Raising a lower bound for paired electrons, a few operators at a time: one C=C bond and one C–N σ bond of the cation C=C[NH+]=C with its H5–C1–C2–N dihedral at 125°

The cation C₃H₆N⁺ (SMILES C=C[NH+]=C, with its heavy atoms numbered from the left), turned about its C1–C2 bond so that the dihedral H5–C1–C2–N is 125° (from 180°). Bond lengths in Å: C1–C2 1.33; C2–N 1.39. We keep 6 electrons in 6 localized RHF/6-31G* orbitals, and freeze the other 24. Filled in the mean field: 1 = σ(C2–N), 2 = σ(C1–C2), 3 = π(C1–C2). Empty: 4 = π*(C1–C2), 5 = σ*(C2–N), 6 = σ*(C1–C2).

We keep only the states in which every orbital is empty or holds a pair (seniority zero), so that each orbital is a pseudospin. Let b_p remove the pair from orbital p, and n_p = b_p†b_p. Operators on different orbitals commute, b_p b_p = 0 and b_p b_p† = 1 − n_p. Then H = Σ ε_p n_p + Σ_(p<q) [V_pq n_p n_q + K_pq (b_p†b_q + b_q†b_p)], where ε is the energy of a pair, V the repulsion of two pairs and K the exchange integral. It is defined by these rounded values, in millihartree, and any others are zero.
ε1 = −6186, ε2 = −6487, ε3 = −4961, ε4 = −4466, ε5 = −4280, ε6 = −3915
V12 = 1583, V13 = 1463, V14 = 1493, V15 = 2460, V16 = 1596, V23 = 1916, V24 = 2033, V25 = 1810, V26 = 2470, V34 = 1556, V35 = 1590, V36 = 1908, V45 = 1629, V46 = 2023, V56 = 1817
K12 = 9, K13 = 15, K14 = 12, K15 = 164, K16 = 13, K23 = 64, K24 = 26, K25 = 25, K26 = 143, K34 = 130, K35 = 17, K36 = 28, K45 = 22, K46 = 41, K56 = 28

E₀ is the lowest energy of this H for 3 pairs. Leaving out states can only raise the energy, so a lower bound for this H is not one for the whole active space. ⟨H⟩ is linear in the moments, the expectation values of normal-ordered products. As H is real, we can take the state to be real, so that a product and its adjoint have the same moment. Minimizing ⟨H⟩ over all values of the moments that meet a chosen set of necessary conditions is a semidefinite program, and gives a lower bound (the moment or sum-of-squares hierarchy, or bootstrap).

The conditions that we impose are:
- Products of occupations have the moments of some probability distribution over determinants with 3 pairs. Any other moment has the box bounds ±0.5.
- The square O†O has ⟨O†O⟩ ≥ 0 for every real combination O of the operators in a chosen basis, so that their moment matrix ⟨A†B⟩ is positive semidefinite. The basis can hold products of b, b† and n on up to two orbitals. The matrix has a block for each change in the number of pairs: b (with nb), b† (with nb†), b†b (with 1, n and nn), bb and b†b†. A moment enters the program when it first appears in H or in a condition, so a larger basis can bring new unknowns. So we test a candidate on the known part of its matrix, leaving out the operators whose products with it are new moments.

This H is small enough to diagonalize, so we do that first. To make a trial state, we take the main kets of the exact lowest state, and optimize and round their amplitudes. This trial state, which we don't normalize, gives an upper bound. Its kets list the orbitals that hold a pair.
ψ = 200|1 2 3⟩ − 39|1 2 4⟩ − 14|2 3 5⟩ − 11|1 3 6⟩ + 3|2 4 5⟩ − 2|1 3 5⟩ − 2|1 2 6⟩ + 2|1 4 6⟩
Its energy is U ≈ −12717.302, and its correlation energy, counted from its first ket, is 45. The orbitals hold 1.99, 1.99, 1.93, 0.07, 0.01 and 0.01 electrons. By the gap we mean U minus the lower bound, and by a gain or loss a rise or fall of the lower bound. We also use E₀ to judge our progress and decide when to stop.

We start with an empty basis. The bound is then −13409.

At each step we look for single operators or small groups that would rule out the current minimizer, and shortlist them, mainly by cheap estimates that use ψ. We try each candidate by solving again, and keep the one that raises the bound most per operator. Those that we show or work through are picked afterwards: the winner, and a sample that favours large gains and violations. Choices are made before rounding, and ties or very near ties are broken arbitrarily. Gains, losses and computed bounds follow from the rounded gaps, so a very small gain or loss shows as zero. Moments, matrix entries, weights and other diagnostics are each rounded from unrounded values, so they can disagree in the last digits, or show as zero when small. Numbers are computed in floating point unless they are called proved. Proved bounds are rounded outwards, and the windows between them come from the printed numbers, as do percentages. By the minimizer we mean the optimal moments, taken near their analytic centre if they aren't unique.

The dual solution is a certificate: it writes ⟨H⟩ as the bound plus nonnegative terms, such as weighted squares. A term's slack is its value in ψ, so the slacks add up to the gap and show where the bound, or ψ, falls short. In a tight certificate, an operator's square can therefore have a large weight only if the operator nearly annihilates ψ. A certificate's split into squares isn't unique, so squares that we quote in different places can come from different splits.

Step 1. The gap is 692. We try 13 candidates, and show 11.
Terms with most slack, taking at most one from each block: 328(0.5 + ⟨b1†b5⟩) has 141; 286(0.5 + ⟨b2†b6⟩) has 127.
(a) The minimizer has ⟨b1†b5⟩ = −0.5 (−0.07 in ψ; coefficient 328 in ⟨H⟩, counting every term with this moment), ⟨n5⟩ = 0 and ⟨n1n5⟩ = 0. For O = n5b1† + 0.4 b5†,
⟨O†O⟩ = [⟨n5⟩ − ⟨n1n5⟩] + 0.16[1 − ⟨n5⟩] + 0.8⟨b1†b5⟩ = 0.00 + 0.16 − 0.40 = −0.24, against 0.11 in ψ.
Adding b5† and n5b1† would constrain ⟨b1†b5⟩, whose box-bound term has slack 141. They gain 152.
(b) The minimizer has ⟨b1†b2⟩ = −0.5 (0.00 in ψ; coefficient 18 in ⟨H⟩), ⟨b2†b3⟩ = −0.5 (0.00 in ψ; coefficient 128 in ⟨H⟩), ⟨b1†b3⟩ = −0.5 (0.00 in ψ; coefficient 30 in ⟨H⟩), ⟨n1⟩ = 1, ⟨n2⟩ = 1 and ⟨n3⟩ = 1. For O = b1† + b2† + b3†,
⟨O†O⟩ = [1 − ⟨n1⟩] + [1 − ⟨n2⟩] + [1 − ⟨n3⟩] + 2⟨b1†b2⟩ + 2⟨b1†b3⟩ + 2⟨b2†b3⟩ = 0.00 + 0.00 + 0.00 − 1.00 − 1.00 − 1.00 = −3.00, against 0.05 in ψ.
Adding b1†, b2† and b3† would constrain ⟨b2†b3⟩, ⟨b1†b3⟩ and ⟨b1†b2⟩, whose box-bound terms have slack 64 + 15 + 9 = 88. They gain 88.
Gains from other candidates: n5 and b5†b6 → 28; b1 and b5 → 147; b1, b5 and b6 → 188; b2, b4 and b6 → 198; b4, b5 and b6 → 91; b1† and b5† → 152; b2†, b3† and b6† → 222; n1b5† and n5b1† → 152; n5b6† and n6b5† → 28.
We keep b5† and n5b1†. To see why n5b1† and b5† go together, note that n5b1†|2 3 5⟩ = b5†|1 2 3⟩. These kets have amplitudes −14 and 200 in ψ, so they cancel in n5b1† + 0.07 b5†. Its square averages to 0.000017 in ψ, against 0.0049 for n5b1† alone. The new certificate has b5† in the square of n5b1† + 0.07 b5†, with weight 2272, and its cross terms with b5† supply all of the coefficient 328 of ⟨b1†b5⟩ in ⟨H⟩.

Step 2. The gap is 540. We try 14 candidates, and show 11.
(a) The minimizer has ⟨b2†b4⟩ = −0.5 (0.00 in ψ; coefficient 52 in ⟨H⟩), ⟨b2†b6⟩ = −0.5 (−0.05 in ψ; coefficient 286 in ⟨H⟩), ⟨b4†b6⟩ = −0.5 (0.00 in ψ; coefficient 82 in ⟨H⟩), ⟨n2⟩ = 1, ⟨n4⟩ = 0 and ⟨n6⟩ = 0. For O = b2† + 0.5 b4† + 0.5 b6†,
⟨O†O⟩ = [1 − ⟨n2⟩] + 0.25[1 − ⟨n4⟩] + 0.25[1 − ⟨n6⟩] + ⟨b2†b4⟩ + ⟨b2†b6⟩ + 0.5⟨b4†b6⟩ = 0.00 + 0.25 + 0.25 − 0.50 − 0.50 − 0.25 = −0.75, against 0.44 in ψ.
Adding b2†, b4† and b6† would bring in the new moments ⟨n5b1†b2⟩, ⟨n5b1†b4⟩ and ⟨n5b1†b6⟩, and constrain ⟨b2†b6⟩, ⟨b4†b6⟩, ⟨b5†b6⟩, ⟨b2†b4⟩ and 2 more, whose box-bound terms have slack 127 + 41 + 28 + 26 + 47 = 269. They gain 185, and separately they gain 25, 0 and 0.
(b) The minimizer has ⟨b2†b3⟩ = −0.5 (0.00 in ψ; coefficient 128 in ⟨H⟩) and ⟨n3⟩ = 1. For O = b2† + b3†,
⟨O†O⟩ = [1 − ⟨n2⟩] + [1 − ⟨n3⟩] + 2⟨b2†b3⟩ = 0.00 + 0.00 − 1.00 = −1.00, against 0.04 in ψ.
Adding b2† and b3† would bring in the new moments ⟨n5b1†b2⟩ and ⟨n5b1†b3⟩, and constrain ⟨b2†b3⟩, ⟨b2†b5⟩ and ⟨b3†b5⟩, whose box-bound terms have slack 64 + 25 + 17 = 106. They gain 106, and separately they gain 25 and 17.
(c) The minimizer has ⟨b3†b6⟩ = −0.5 (−0.01 in ψ; coefficient 56 in ⟨H⟩). For O = b2† + b3† + 0.6 b6†,
⟨O†O⟩ = [1 − ⟨n2⟩] + [1 − ⟨n3⟩] + 0.36[1 − ⟨n6⟩] + 2⟨b2†b3⟩ + 1.2⟨b2†b6⟩ + 1.2⟨b3†b6⟩ = 0.00 + 0.00 + 0.36 − 1.00 − 0.60 − 0.60 = −1.84, against 0.32 in ψ.
Adding b2†, b3† and b6† would bring in the new moments ⟨n5b1†b2⟩, ⟨n5b1†b3⟩ and ⟨n5b1†b6⟩, and constrain ⟨b2†b6⟩, ⟨b2†b3⟩, ⟨b5†b6⟩, ⟨b3†b6⟩ and 2 more, whose box-bound terms have slack 127 + 64 + 28 + 27 + 42 = 288. They gain 265, and separately they gain 25, 17 and 0.
Gains from other candidates: n2 and b2†b6 → 136; b2, b4 and b6 → 198; b1†, b2† and b3† → 130; b2† → 25; b2†, b3† and b4† → 240; b2† and b6† → 157; n5b2† → 25; n5b6† → 24.
We keep b2†, b3† and b6†. Note that b2†|1 3 6⟩ = b6†|1 2 3⟩. These kets have amplitudes −11 and 200 in ψ, so they cancel in b2† + 0.055 b6†. Its square averages to 0.00011 in ψ, against 0.0031 for b2† alone. The new certificate has b6† in the square of b2† + 0.2 b3† + 0.1 b6† + …, with weight 1483, and its cross terms with b6† supply all of the coefficient 286 of ⟨b2†b6⟩ in ⟨H⟩.

Step 3. The gap is 274.8. We try 20 candidates, and show 10.
(a) The minimizer has ⟨b2†b4⟩ = −0.5 (0.00 in ψ; coefficient 52 in ⟨H⟩), ⟨b3†b4⟩ = −0.5 (−0.19 in ψ; coefficient 260 in ⟨H⟩), ⟨n2⟩ = 0.99, ⟨n3⟩ = 1.00, ⟨n4⟩ = 0.01 and ⟨b2†b3⟩ = 0.00. For O = b2† + b3† + 0.7 b4†,
⟨O†O⟩ = [1 − ⟨n2⟩] + [1 − ⟨n3⟩] + 0.49[1 − ⟨n4⟩] + 2⟨b2†b3⟩ + 1.4⟨b2†b4⟩ + 1.4⟨b3†b4⟩ = 0.01 + 0.00 + 0.49 + 0.00 − 0.70 − 0.70 = −0.90, against 0.25 in ψ.
Adding b4† would bring in the new moment ⟨n5b1†b4⟩, and constrain ⟨b3†b4⟩, ⟨b4†b6⟩, ⟨b2†b4⟩ and ⟨b4†b5⟩, whose box-bound terms have slack 81 + 41 + 26 + 22 = 170. It gains 141.6.
(b) The minimizer has ⟨n3n4⟩ = 0.01. For O = b3†b4 + 0.4 n3,
⟨O†O⟩ = [⟨n4⟩ − ⟨n3n4⟩] + 0.16⟨n3⟩ + 0.8⟨b3†b4⟩ = 0.00 + 0.16 − 0.40 = −0.24, against 0.040 in ψ.
Adding n3 and b3†b4 would constrain ⟨b3†b4⟩, whose box-bound term has slack 81. They gain 97.1.
Gains from other candidates: b3, b4 and b6 → 134.0; b1† → 37.9; b1† and b4† → 192.2; n3b1† → 15.0; n6b1† → 12.9; n2b4† → 22.9; n5b6† → 21.2; n6b5† → 24.6.
We keep b4†. Note that b3†|1 2 4⟩ = b4†|1 2 3⟩. These kets have amplitudes −39 and 200 in ψ, so they cancel in b3† + 0.2 b4†. Its square averages to 0.00013 in ψ, against 0.037 for b3† alone. The new certificate has b4† in the square of b3† + 0.34 b4† + 0.2 b2† + 0.19 b6† + …, with weight 387, and its cross terms with b4† supply all of the coefficient 260 of ⟨b3†b4⟩ in ⟨H⟩.

Step 4. The gap is 133.2. We try 22 candidates, and show 7.
Terms with most slack: the square of b2† + 0.8 b6† + 0.79 b4† + 0.73 b5† + … with weight 36 has 57; 31(0.5 + ⟨b4†b6⟩) has 16; 30(0.5 + ⟨b1†b3⟩) has 15.
(a) The minimizer has ⟨b1†b4⟩ = −0.5 (0.00 in ψ; coefficient 24 in ⟨H⟩), ⟨n4⟩ = 0.03 and ⟨n1n4⟩ = 0.03. For O = n4b1† + 0.4 b4†,
⟨O†O⟩ = [⟨n4⟩ − ⟨n1n4⟩] + 0.16[1 − ⟨n4⟩] + 0.8⟨b1†b4⟩ = 0.00 + 0.16 − 0.40 = −0.24, against 0.15 in ψ.
Adding n4b1† would bring in 4 new moments, and constrain ⟨b1†b4⟩, whose box-bound term has slack 12. It gains 11.9.
(b) The minimizer has ⟨b1†b2⟩ = −0.5 (0.00 in ψ; coefficient 18 in ⟨H⟩), ⟨n1⟩ = 0.99 and ⟨n2⟩ = 0.99. For O = b1† + b2†,
⟨O†O⟩ = [1 − ⟨n1⟩] + [1 − ⟨n2⟩] + 2⟨b1†b2⟩ = 0.01 + 0.01 − 1.00 = −0.98, against 0.01 in ψ.
Adding b1† would constrain ⟨b1†b3⟩, ⟨b1†b6⟩, ⟨b1†b4⟩ and ⟨b1†b2⟩, whose box-bound terms have slack 15 + 13 + 12 + 9 = 49. It gains 50.6.
Gains from other candidates: n4 and b4†b6 → 33.6; b4 and b6 → 33.6; n2b1† → 9.0; n6b4† → 32.5; b1†b5† and b3†b5† → 14.8.
We keep b1†. Note that b1†|2 3 5⟩ = b5†|1 2 3⟩. These kets have amplitudes −14 and 200 in ψ, so they cancel in b1† + 0.07 b5†. Its square averages to 0.000017 in ψ, against 0.0049 for b1† alone. The new certificate has b1† in the square of b1† + 0.07 b5† + 0.007 b3† + …, with weight 2255, and its cross terms with b1† supply all of the coefficient 30 of ⟨b1†b3⟩ in ⟨H⟩.

In tables, O combines the new operators, and perhaps some already in the basis, so that its square has a negative average at the minimizer.

Step 5. The gap is 82.6. We try 19 candidates, and show 7.
Terms with most slack: the square of b2† + 0.78 b6† + 0.77 b4† + 0.73 b5† + … with weight 37 has 55; 33(0.5 + ⟨b4†b6⟩) has 16.
The off-diagonal moments that lower the minimizer's energy most, relative to ψ, are ⟨b4†b6⟩ = −0.5 (0.00 in ψ; coefficient 82 in ⟨H⟩), ⟨b5†b6⟩ = −0.5 (0.00 in ψ; coefficient 56 in ⟨H⟩), ⟨b4†b5⟩ = −0.48 (0.00 in ψ; coefficient 44 in ⟨H⟩) and ⟨b2†b6⟩ = −0.076 (−0.054 in ψ; coefficient 286 in ⟨H⟩).
The minimizer has ⟨b5†b6⟩ = −0.5 (0.00 in ψ; coefficient 56 in ⟨H⟩), ⟨n5⟩ = 0.00, ⟨n6⟩ = 0 and ⟨n5n6⟩ = 0. For O = n5b6† + n6b5†,
⟨O†O⟩ = [⟨n5⟩ − ⟨n5n6⟩] + [⟨n6⟩ − ⟨n5n6⟩] + 2⟨b5†b6⟩ = 0.00 + 0.00 − 1.00 = −1.00, against 0.01 in ψ.
Adding n5b6† and n6b5† would bring in 7 new moments. They gain 23.7, and separately they gain 19.9 and 23.1.
Other candidates:
add | O | ⟨O†O⟩ | in ψ | gain
n4, b4†b6 | n4 + b4†b6 | −1.0 | 0.04 | 33.6
b4, b5, b6 | b4 + b5 + b6 | −2.9 | 0.05 | 75.2
b4, b6 | b4 + b6 | −1.0 | 0.04 | 33.6
n4b5† | n4b5† + 0.4 b4† | −0.20 | 0.19 | 10.6
n6b4† | n6b4† + 0.4 b6† | −0.24 | 0.16 | 32.4
n6b5† | n6b5† + 0.4 b6† | −0.24 | 0.16 | 23.1
We keep n6b4†. The new certificate has n6b4† in the square of n6b4† + 0.03 b6†, with weight 995, and its cross terms with n6b4† supply 69 of the coefficient 82 of ⟨b4†b6⟩ in ⟨H⟩.

Step 6. The gap is 50.2. We try 18 candidates, and show 9.
(a) The minimizer has ⟨b5†b6⟩ = −0.5 (0.00 in ψ; coefficient 56 in ⟨H⟩), ⟨n6⟩ = 0.00 and ⟨n5n6⟩ = 0. For O = n6b5† + 0.4 b6†,
⟨O†O⟩ = [⟨n6⟩ − ⟨n5n6⟩] + 0.16[1 − ⟨n6⟩] + 0.8⟨b5†b6⟩ = 0.00 + 0.16 − 0.40 = −0.24, against 0.16 in ψ.
Adding n6b5† would bring in the new moments ⟨n6b1†b5⟩, ⟨n6b2†b5⟩ and ⟨n6b3†b5⟩, and constrain ⟨b5†b6⟩, whose box-bound term has slack 24. It gains 22.1.
(b) The minimizer has ⟨n5⟩ = 0.00. For O = n5b6† + 0.4 b5†,
⟨O†O⟩ = [⟨n5⟩ − ⟨n5n6⟩] + 0.16[1 − ⟨n5⟩] + 0.8⟨b5†b6⟩ = 0.00 + 0.16 − 0.40 = −0.24, against 0.16 in ψ.
Adding n5b6† would bring in the new moments ⟨n5b2†b6⟩, ⟨n5b3†b6⟩ and ⟨n5b4†b6⟩, and constrain ⟨b5†b6⟩, whose box-bound term has slack 24. It gains 21.2.
(c) For O = n5 + b5†b6,
⟨O†O⟩ = ⟨n5⟩ + [⟨n6⟩ − ⟨n5n6⟩] + 2⟨b5†b6⟩ = 0.00 + 0.00 − 1.00 = −1.00, against 0.01 in ψ.
Adding n5 and b5†b6 would constrain ⟨b5†b6⟩, whose box-bound term has slack 24. They gain 24.3.
Gains from other candidates: b6†b4, b6†b5 and n6 → 42.3; b6†b5 and n6 → 24.3; b4, b5 and b6 → 42.8; n4b5† → 11.2; n4b6† → 1.2; n5b6† and n6b5† → 24.3.
We keep n6b5†. The new certificate has n6b5† in the square of n6b5† + 0.06 b6†, with weight 434, and its cross terms with n6b5† supply 49 of the coefficient 56 of ⟨b5†b6⟩ in ⟨H⟩.

Step 7. The gap is 28.06. We try 18 candidates.
Terms with most slack: 36(0.5 + ⟨b4†b5⟩) has 18; the square of b2† + 0.78 n6b4† + 0.5 n6b5† + 0.34 b3† + … with weight 420 has 7.
Off the diagonal, the energy is lowered most by ⟨b4†b5⟩ = −0.5 (0.00 in ψ; coefficient 44 in ⟨H⟩), ⟨b2†b6⟩ = −0.089 (−0.054 in ψ; coefficient 286 in ⟨H⟩), ⟨b4†b6⟩ = −0.06 (0.00 in ψ; coefficient 82 in ⟨H⟩) and ⟨b5†b6⟩ = −0.06 (0.00 in ψ; coefficient 56 in ⟨H⟩).
As a check, we then solve for each operator not yet in block b†, with these gains: n1b2† → 0.00; n2b1† → 0.01; n1b3† → 0.00; n3b1† → 0.00; n1b4† → 0.00; n4b1† → 0.00; n1b5† → 0.00; n1b6† → 0.00; n6b1† → 0.00; n2b3† → 0.00; n3b2† → 0.00; n2b4† → 0.25; n4b2† → 0.24; n2b5† → 0.24; n5b2† → 0.40; n2b6† → 0.07; n6b2† → 0.89; n3b4† → 0.00; n4b3† → 0.00; n3b5† → 0.00; n5b3† → 0.52; n3b6† → 0.01; n6b3† → 0.02; n4b5† → 11.58; n5b4† → 16.64; n4b6† → 2.45; n5b6† → 2.12.
The best of these is also the best of our candidates. We keep n5b4†. The new certificate has n5b4† in the square of n5b1† − 0.97 b1† + 0.9 n5b4† + 0.07 b5† + …, with weight 305, and its cross terms with n5b4† supply 37 of the coefficient 44 of ⟨b4†b5⟩ in ⟨H⟩.

If a square averages to −v at the minimizer, forcing it up to zero should raise the bound by about kv²/2, where k is its stiffness. A new operator often gains more than that, since it allows other squares too. One extra solve gives the stiffness of every square: 1/k = gᵀ(∇²Φ)⁻¹g, where g is the gradient of that average with respect to the independent moments, and Φ = −μ Σ log det is the interior-point solver's barrier, summed over the blocks and scalar inequalities, at the central path's point with μ = gap/200. These estimates can be a poor guide, so we leave them out at steps where box bounds account for much of the gap, and out of a step's table, or its set of worked examples, if that has an estimate far above the gap.

Step 8. The gap is 11.42. We try 19 candidates, and show 6.
Terms with most slack: the square of b2† + 0.95 n6b4† + 0.6 n6b5† + 0.37 b3† + … with weight 389 has 6.6.
Off the diagonal, the energy is lowered most by ⟨b2†b6⟩ = −0.087 (−0.054 in ψ; coefficient 286 in ⟨H⟩), ⟨b4†b6⟩ = −0.04 (0.00 in ψ; coefficient 82 in ⟨H⟩), ⟨b1†b5⟩ = −0.079 (−0.070 in ψ; coefficient 328 in ⟨H⟩) and ⟨b4†b5⟩ = −0.07 (0.00 in ψ; coefficient 44 in ⟨H⟩).
add | lowest eigenvector of the enlarged matrix | eigenvalue −v | eigenvector's square in ψ | k | kv²/2 | gain
b5†b3, b5†b4, n5 | 0.7 n5 + 0.7 b5†b4 + 0.1 b5†b3 | −0.065 | 0.0025 | 2200 | 4.6 | 1.84
b6†b4, b6†b5, n6 | 0.6 b6†b5 + 0.5 b6†b4 + 0.5 n6 | −0.087 | 0.015 | 1700 | 6.4 | 4.02
b4, b5, b6 | 0.6 b5 + 0.5 b6 + 0.5 b4 | −0.086 | 0.015 | 1800 | 6.7 | 4.02
n4b5† | 0.8 n5b4† + 0.6 n4b5† + 0.04 b4† + 0.03 b5† + … | −0.052 | 0.021 | 1900 | 2.6 | 1.67
n4b6† | 0.8 n6b4† + 0.5 n4b6† + 0.2 n5b4† + … | −0.027 | 0.016 | 2700 | 1.0 | 1.45
n5b6† | 0.7 n5b6† + 0.6 n6b5† + 0.2 n5b4† + 0.2 n6b4† + … | −0.041 | 0.0082 | 1300 | 1.1 | 1.10
We keep n4b5†. The new certificate has n4b5† in the square of n6b5† + 0.76 b1† − 0.76 n5b1† − 0.6 n5b4† − 0.12 n4b5† + …, with weight 250, and its cross terms with n4b5† supply 35 of the coefficient 44 of ⟨b4†b5⟩ in ⟨H⟩.

Step 9. The gap is 9.75. We try 18 candidates, and show 9.
add | eigenvector | −v | in ψ | k | kv²/2 | gain
n5, b5†b6 | 0.7 b5†b6 + 0.7 n5 | −0.042 | 0.0045 | 2600 | 2.3 | 1.48
b6†b2, b6†b5, n6 | 0.7 n6 + 0.7 b6†b5 + 0.07 b6†b2 | −0.047 | 0.0028 | 2600 | 2.9 | 3.49
b4, b5, b6 | 0.7 b6 + 0.6 b5 + 0.4 b4 | −0.061 | 0.010 | 1600 | 3.0 | 2.74
b5, b6 | 0.7 b6 + 0.7 b5 | −0.042 | 0.0045 | 2600 | 2.3 | 1.48
n5b2† | 0.7 n5b2† − 0.6 n6b5† + 0.2 b2† − 0.1 n5b4† + … | −0.0039 | 0.0015 | 44000 | 0.33 | 0.40
n6b2† | 0.8 n6b2† + 0.5 b2† + 0.1 b6† + … | −0.0081 | 0.0020 | 22000 | 0.72 | 0.86
n5b3† | 0.8 n5b3† − 0.4 n6b5† + 0.4 b3† + 0.09 n5b4† + … | −0.0014 | 0.0013 | 120000 | 0.12 | 0.13
n4b6† | 0.7 n6b4† + 0.6 n4b6† + 0.3 n6b5† + 0.3 n5b4† + … | −0.041 | 0.021 | 360 | 0.30 | 1.82
n5b6† | 0.7 n5b6† + 0.6 n6b5† + 0.2 n5b4† + 0.2 n6b4† + … | −0.054 | 0.010 | 990 | 1.4 | 1.49
We keep n4b6†.

Step 10. The gap is 7.93. We try 18 candidates, and show 10.
Terms with most slack: the square of n6b5† + 0.98 b2† + 0.36 b1† + 0.36 b3† + … with weight 467 has 4.8.
(a) The minimizer has ⟨b5†b6⟩ = −0.030 (0.001 in ψ; coefficient 56 in ⟨H⟩), ⟨n5⟩ = 0.006, ⟨n6⟩ = 0.001 and ⟨n5n6⟩ = 0. For O = n6b5† + 0.9 n5b6†,
⟨O†O⟩ = [⟨n6⟩ − ⟨n5n6⟩] + 0.81[⟨n5⟩ − ⟨n5n6⟩] + 1.8⟨b5†b6⟩ = 0.001 + 0.005 − 0.054 = −0.048, against 0.0081 in ψ.
Adding n5b6† would bring in the new moments ⟨n5b2†b6⟩ and ⟨n5b3†b6⟩, and give the enlarged matrix the lowest eigenvalue −0.029, whose eigenvector's square has stiffness 2200, which suggests a gain of 0.93. It gains 0.89.
(b) The minimizer has ⟨b2†b6⟩ = −0.088 (−0.054 in ψ; coefficient 286 in ⟨H⟩), ⟨n6⟩ = 0.0010 (0.0031 in ψ) and ⟨n2⟩ = 0.99. For O = b6 + 0.1 b2,
⟨O†O⟩ = ⟨n6⟩ + 0.01⟨n2⟩ + 0.2⟨b2†b6⟩ = 0.0010 + 0.0099 − 0.0176 = −0.0067, against 0.0022 in ψ.
Adding b2 and b6 would give eigenvalue −0.0068 and stiffness 85000, so we expect 2.0. They gain 2.08.
(c) The minimizer has ⟨n2n6⟩ = 0. For O = n6b2† + 0.1 b6†,
⟨O†O⟩ = [⟨n6⟩ − ⟨n2n6⟩] + 0.01[1 − ⟨n6⟩] + 0.2⟨b2†b6⟩ = 0.0010 + 0.0100 − 0.0176 = −0.0066, against 0.0021 in ψ.
Adding n6b2† would bring in 5 new moments, and give eigenvalue −0.011 and stiffness 31000, so we expect 1.9. It gains 2.08.
Gains from other candidates: b4†b5 and b4†b6 → 0.81; b6†b2, b6†b4 and n6 → 2.86; b6†b2 and n6 → 2.08; b2, b4 and b6 → 2.86; n4b1† → 0.08; n4b2† → 2.04; n5b2† → 0.22.
We keep n6b2†. Note that n6b2†|1 3 6⟩ = b6†|1 2 3⟩. These kets have amplitudes −11 and 200 in ψ, so they cancel in n6b2† + 0.055 b6†. Its square averages to 0.000016 in ψ, against 0.0030 for n6b2† alone. The new certificate has n6b2† in the square of n6b2† − 0.42 b2† + 0.04 b6† + …, with weight 3647, and its cross terms with n6b2† supply all of the coefficient 286 of ⟨b2†b6⟩ in ⟨H⟩.

Step 11. The gap is 5.85. We try 20 candidates, and show 9.
Terms with most slack: the square of n6b5† + 0.65 n6b2† + 0.53 b3† + 0.49 b1† + … with weight 289 has 3.8.
(a) The minimizer has ⟨b5†b6⟩ = −0.064 (0.00 in ψ; coefficient 56 in ⟨H⟩), ⟨n5⟩ = 0.01, ⟨n6⟩ = 0.00 and ⟨n5n6⟩ = 0. For O = n5b6† + n6b5†,
⟨O†O⟩ = [⟨n5⟩ − ⟨n5n6⟩] + [⟨n6⟩ − ⟨n5n6⟩] + 2⟨b5†b6⟩ = 0.010 + 0.000 − 0.128 = −0.118, against 0.009 in ψ.
Adding n5b6† would bring in the new moments ⟨n5b2†b6⟩ and ⟨n5b3†b6⟩, and give eigenvalue −0.063 and stiffness 4300, so we expect 8.5, except that a gain can't exceed the gap. It gains 2.78.
(b) The minimizer has ⟨n4n5⟩ = 0.00, ⟨n4n6⟩ = 0 and ⟨n4b5†b6⟩ = 0. For O = b4†b5 + b4†b6,
⟨O†O⟩ = [⟨n5⟩ − ⟨n4n5⟩] + [⟨n6⟩ − ⟨n4n6⟩] + 2[⟨b5†b6⟩ − ⟨n4b5†b6⟩] = 0.010 + 0.000 − 0.128 = −0.118, against 0.009 in ψ.
Adding b4†b5 and b4†b6 would give eigenvalue −0.059 and stiffness 4900, so we expect 8.5, except that a gain can't exceed the gap. They gain 2.43.
(c) The minimizer has ⟨n6b2†b5⟩ = 0.0042 (0.000 in ψ; coefficient 0 in ⟨H⟩) and ⟨n2n6⟩ = 0. For O = b2b6 − b5b6,
⟨O†O⟩ = ⟨n2n6⟩ + ⟨n5n6⟩ − 2⟨n6b2†b5⟩ = 0.0000 + 0.0000 − 0.0084 = −0.0084, against 0.00010 in ψ.
Adding b2b6 and b5b6 would give eigenvalue −0.0042 and stiffness 290000, so we expect 2.6. They gain 2.47.
Gains from other candidates: the constant, b1†b5 and b5†b6 → 2.57; b6†b5 and n6 → 2.78; b5 and b6 → 2.78; n6b2 and n6b5 → 2.47; n2b5† → 1.76; n5b3† → 0.10.
We keep n5b6†.

Step 12. The gap is 3.07. We try 19 candidates, and show 8.
Terms with most slack: the square of b3† + 0.44 b1† + 0.39 b2† + 0.33 n6b4† + … with weight 372 has 1.2.
(a) The minimizer has ⟨b3†b5⟩ = −0.020 (0.000 in ψ; coefficient 34 in ⟨H⟩) and ⟨n3n5⟩ = 0.0055 (0.0048 in ψ). For A = n5b3† and B = b5†,
⟨A†A⟩ = ⟨n5⟩ − ⟨n3n5⟩ = 0
⟨A†B⟩ = ⟨b3†b5⟩ = −0.020, ⟨B†B⟩ = 1 − ⟨n5⟩ = 0.99
So O = A + 0.02B has ⟨O†O⟩ = −0.00040, against 0.00061 in ψ.
Adding n5b3† would bring in 4 new moments, and give eigenvalue −0.0010 and stiffness 73000, so we expect 0.04. It gains 0.04.
(b) The minimizer has ⟨n4⟩ = 0.0398 (0.0366 in ψ) and ⟨b3†b6⟩ = −0.035 (−0.010 in ψ; coefficient 56 in ⟨H⟩). For A = b3†, B = n4b3† and C = b6†,
⟨A†A⟩ = 1 − ⟨n3⟩ = 0.0395
⟨A†B⟩ = ⟨n4⟩ − ⟨n3n4⟩ = 0.03946, ⟨B†B⟩ = ⟨n4⟩ − ⟨n3n4⟩ = 0.0395
⟨A†C⟩ = ⟨b3†b6⟩ = −0.035, ⟨B†C⟩ = ⟨n4b3†b6⟩ = 0.001, ⟨C†C⟩ = 1 − ⟨n6⟩ = 1.00
So O = A − B + 0.04C has ⟨O†O⟩ = −0.0012, against 0.00093 in ψ.
Adding n4b3† would bring in 6 new moments, and give eigenvalue −0.0011 and stiffness 470000, so we expect 0.28. It gains 0.68.
(c) The minimizer has ⟨b4†b6⟩ = −0.011 (0.002 in ψ; coefficient 82 in ⟨H⟩) and ⟨b3†b6⟩ = −0.035 (−0.010 in ψ; coefficient 56 in ⟨H⟩). For A = b5†b4, B = b5†b6 and C = b5†b3,
⟨A†A⟩ = ⟨n4⟩ − ⟨n4n5⟩ = 0.039
⟨A†B⟩ = ⟨b4†b6⟩ − ⟨n5b4†b6⟩ = −0.011, ⟨B†B⟩ = ⟨n6⟩ − ⟨n5n6⟩ = 0.003
⟨A†C⟩ = ⟨b3†b4⟩ − ⟨n5b3†b4⟩ = −0.19, ⟨B†C⟩ = ⟨b3†b6⟩ − ⟨n5b3†b6⟩ = −0.03, ⟨C†C⟩ = ⟨n3⟩ − ⟨n3n5⟩ = 0.96
So O = A + B + 0.2C has ⟨O†O⟩ = −0.030, against 0.0030 in ψ.
Adding b5†b3, b5†b4 and b5†b6 would give eigenvalue −0.016 and stiffness 17000, so we expect 2.2. They gain 0.95.
Gains from other candidates: b4†b3, n4 and b4†b5 → 0.52; b4†b3, n4 and b4†b6 → 1.04; b3, b4 and b6 → 1.07; n1b2† → 0.01; b2b6, b3b6 and b4b6 → 0.78.
We keep n4b3†.

Step 13. The gap is 2.391. We try 18 candidates, and show 6.
Off the diagonal, the energy is lowered most by ⟨b1†b5⟩ = −0.074 (−0.070 in ψ; coefficient 328 in ⟨H⟩), ⟨b4†b6⟩ = −0.011 (0.002 in ψ; coefficient 82 in ⟨H⟩), ⟨b2†b6⟩ = −0.0579 (−0.0544 in ψ; coefficient 286 in ⟨H⟩) and ⟨b3†b4⟩ = −0.1906 (−0.1879 in ψ; coefficient 260 in ⟨H⟩).
add | eigenvector | −v | in ψ | k | kv²/2 | gain
b4†b3, n4, b4†b6 | 0.7 n4 + 0.7 b4†b6 + 0.2 b4†b3 | −0.012 | 0.0013 | 39000 | 2.8 | 0.859
b5†b3, b5†b4, n5 | 0.8 b5†b4 + 0.6 n5 + 0.2 b5†b3 | −0.013 | 0.0021 | 28000 | 2.4 | 0.512
b6†b3, b6†b4, n6 | 0.7 b6†b4 + 0.7 n6 + 0.2 b6†b3 | −0.012 | 0.0014 | 39000 | 2.8 | 0.867
b3, b4, b6 | 0.7 b4 + 0.7 b6 + 0.2 b3 | −0.012 | 0.0014 | 38000 | 2.7 | 0.878
n6b3† | 0.9 n6b3† + 0.5 b3† + 0.1 b4† + … | −0.00042 | 0.00016 | 200000 | 0.018 | 0.019
b2b6, b3b6, b4b6 | 0.7 b2b6 − 0.7 b4b6 − 0.2 b3b6 | −0.00078 | 0.000012 | 810000 | 0.25 | 0.209
We keep b3, b4 and b6.

Steps 14 to 16, showing only what we keep:
step | gap | add | O | ⟨O†O⟩ | in ψ | gain
14 | 1.513 | b5 | b4 + 0.9 b5 + 0.2 b3 | −0.023 | 0.0041 | 0.616
15 | 0.897 | b2 | b6 + 0.6 b5 + 0.07 b2 | −0.0039 | 0.0020 | 0.258
16 | 0.639 | b1 | b5 + 0.8 b4 + 0.17 b3 + 0.08 b1 | −0.0020 | 0.00040 | 0.278

With 21 operators added, the bound is −12717.663 and the gap is 0.361. We stop here, because little is left to gain in this way.

Gains from completing one block: b†b → 0.043; b → 0.043; b† → 0.042; bb → 0.015; b†b† → 0.020.
Putting every allowed operator into the basis would leave a gap of 0.318.

To see which of the first 15 choices still matter, we take each out of the final basis in turn:
operators | gain when added | loss if removed now
b5†, n5b1† | 152 | 5.23
b2†, b3†, b6† | 265 | 74.7
b4† | 141.6 | 1.057
b1† | 50.6 | 17.98
n6b4† | 32.4 | 0.020
n6b5† | 22.1 | 0.022
n5b4† | 16.64 | 0.028
n4b5† | 1.67 | 0.000
n4b6† | 1.82 | 0.000
n6b2† | 2.08 | 0.024
n5b6† | 2.78 | 0.015
n4b3† | 0.68 | 0.024
b3, b4, b6 | 0.878 | 2.030
b5 | 0.616 | 1.013
b2 | 0.258 | 0.394

The sum-of-squares certificate for the conditions that we chose, rounded to rational numbers and verified in exact arithmetic, proves E₀ ≥ −12717.663. These are some of its main squares:
weight | operator | slack
1868 | b1† − 0.64 n5b1† + 0.03 b5† + … | 0.042
1742 | b6 + 0.06 b2 + … | 0.046
1585 | b5 + 0.07 b1 + … | 0.119
1104 | b2† − 0.24 n6b2† + 0.06 b3† + 0.04 b6† + … | 0.081
391 | b4 + 0.19 b3 + … | 0.029
270 | n4b3† + 0.19 b4† | 0.003

With the trial state, we have proved −12717.663 ≤ E₀ ≤ −12717.301, a window of 0.362, or 0.80% of ψ's correlation energy. Our earlier diagonalization gave E₀ ≈ −12717.620, so the lower bound is off by 0.043 and the upper by 0.319.